The magnetization curve of the spin-1 XX chain

Each site n ∈ ℤ has a spin Sₙ of length 1 (ħ = 1), and

H = H₀ − h Sᶻ_total, with H₀ = Σₙ [−(SˣₙSˣₙ₊₁ + SʸₙSʸₙ₊₁)].

Bound M, the ground state's Sᶻ per site, for h ≥ 0.

Bounds on energies, M and h are rounded outwards (lower ones down, upper ones up). Widths come from the printed bounds.

Let e(h) be the ground-state energy per site. At h = 1.2, the translates of

K = −0.16 (Sˣ₁Sˣ₂ + Sʸ₁Sʸ₂) − 0.34 (Sˣ₂Sˣ₃ + Sʸ₂Sʸ₃) − 0.34 (Sˣ₃Sˣ₄ + Sʸ₃Sʸ₄) − 0.16 (Sˣ₄Sˣ₅ + Sʸ₄Sʸ₅) − 0.08 Sᶻ₁ − 0.3 Sᶻ₂ − 0.44 Sᶻ₃ − 0.3 Sᶻ₄ − 0.08 Sᶻ₅

add up to H. The lowest sectors of K begin at −1.392 for total Sᶻ = 1 (45 states), −1.4452 for 2 (30), −1.4444 for 3 (15) and −1.376 for 4 (5). So e(1.2) ≥ −1.446.

Below, L ≤ e comes in the same way from clusters of up to seven spins, with optimized weights. These are separate certificates, which are not printed, and L(1.2) = −1.435 improves on the bound from K. A matrix-product state with ⟨H₀⟩ ≤ ε and magnetization m (both rounded safely) gives e ≤ U = ε − hm, rounded up. Reversing all spins shows that M ≥ 0 for h > 0. A ground state at h is a trial state at h′, so (h′ − h)M ≤ U(h) − L(h′), and the best h′ on each side gives the last column. A cluster certificate proves M = 1 for h > 2.001.

h | ε | m | U | L | proved M
0 | −1.1161 | 0 | −1.1161 | −1.135 | within ±0.13
0.2 | −1.1079 | 0.0822 | −1.1243 | −1.141 | 0 to 0.21
0.4 | −1.0827 | 0.1659 | −1.149 | −1.168 | 0.04 to 0.29
0.6 | −1.04 | 0.2513 | −1.1907 | −1.208 | 0.12 to 0.38
0.8 | −0.9786 | 0.3389 | −1.2497 | −1.265 | 0.20 to 0.47
1 | −0.8975 | 0.4289 | −1.3264 | −1.343 | 0.30 to 0.55
1.2 | −0.7953 | 0.5218 | −1.4214 | −1.435 | 0.39 to 0.64
1.4 | −0.671 | 0.6174 | −1.5353 | −1.548 | 0.50 to 0.73
1.6 | −0.5229 | 0.7161 | −1.6686 | −1.681 | 0.60 to 0.81
1.8 | −0.3435 | 0.8215 | −1.8222 | −1.8287 | 0.70 to 0.89
2 | 0.00001 | 1 | −1.99999 | −2.00001 | 0.85 to 1
2.2 | 0 | 1 | −2.2 | −2.2 | 1

The trial magnetization rises at every step of this grid until it saturates.

At h = 1, the rows 0.8 and 1.2 give (−1.265 + 1.3264)/0.2 ≤ M ≤ (−1.3264 + 1.435)/0.2. That interval depends on the cluster as follows. The row S₁…S₅ beats the −1.446 of K on the same cluster, because K has simple weights in place of the optimal ones.

cluster | L(0.8) | L(1.2) | M(1) | width, as a part of saturation | time
S₁S₂ | −1.415 | −1.60001 | 0 to 1 | 100% | 0.03 s
S₁S₂S₃ | −1.352 | −1.485 | 0 to 0.80 | 80% | 0.04 s
S₁…S₄ | −1.299 | −1.469 | 0.13 to 0.72 | 59% | 0.06 s
S₁…S₅ | −1.28 | −1.445 | 0.23 to 0.60 | 37% | 0.1 s
S₁…S₆ | −1.274 | −1.442 | 0.26 to 0.58 | 32% | 0.5 s
up to 7 spins | −1.265 | −1.435 | 0.30 to 0.55 | 25% | 1 s

The rounded table can't prove an exactly flat plateau, but it limits how wide one can be. A state of magnetization M has ⟨H₀⟩ ≥ L + hM for every row of the first table. To be a ground state it must lie at or below every trial energy, which is possible only between the fields listed here for chosen values of M.

M | ⟨H₀⟩ ≥ | lowest h | highest h
0 | −1.135 | 0 | (−1.0827 + 1.135)/0.1659 ≤ 0.32
1/2 | −0.835 | (−0.835 + 0.9786)/(0.5 − 0.3389) ≥ 0.89 | (−0.671 + 0.835)/(0.6174 − 0.5) ≤ 1.40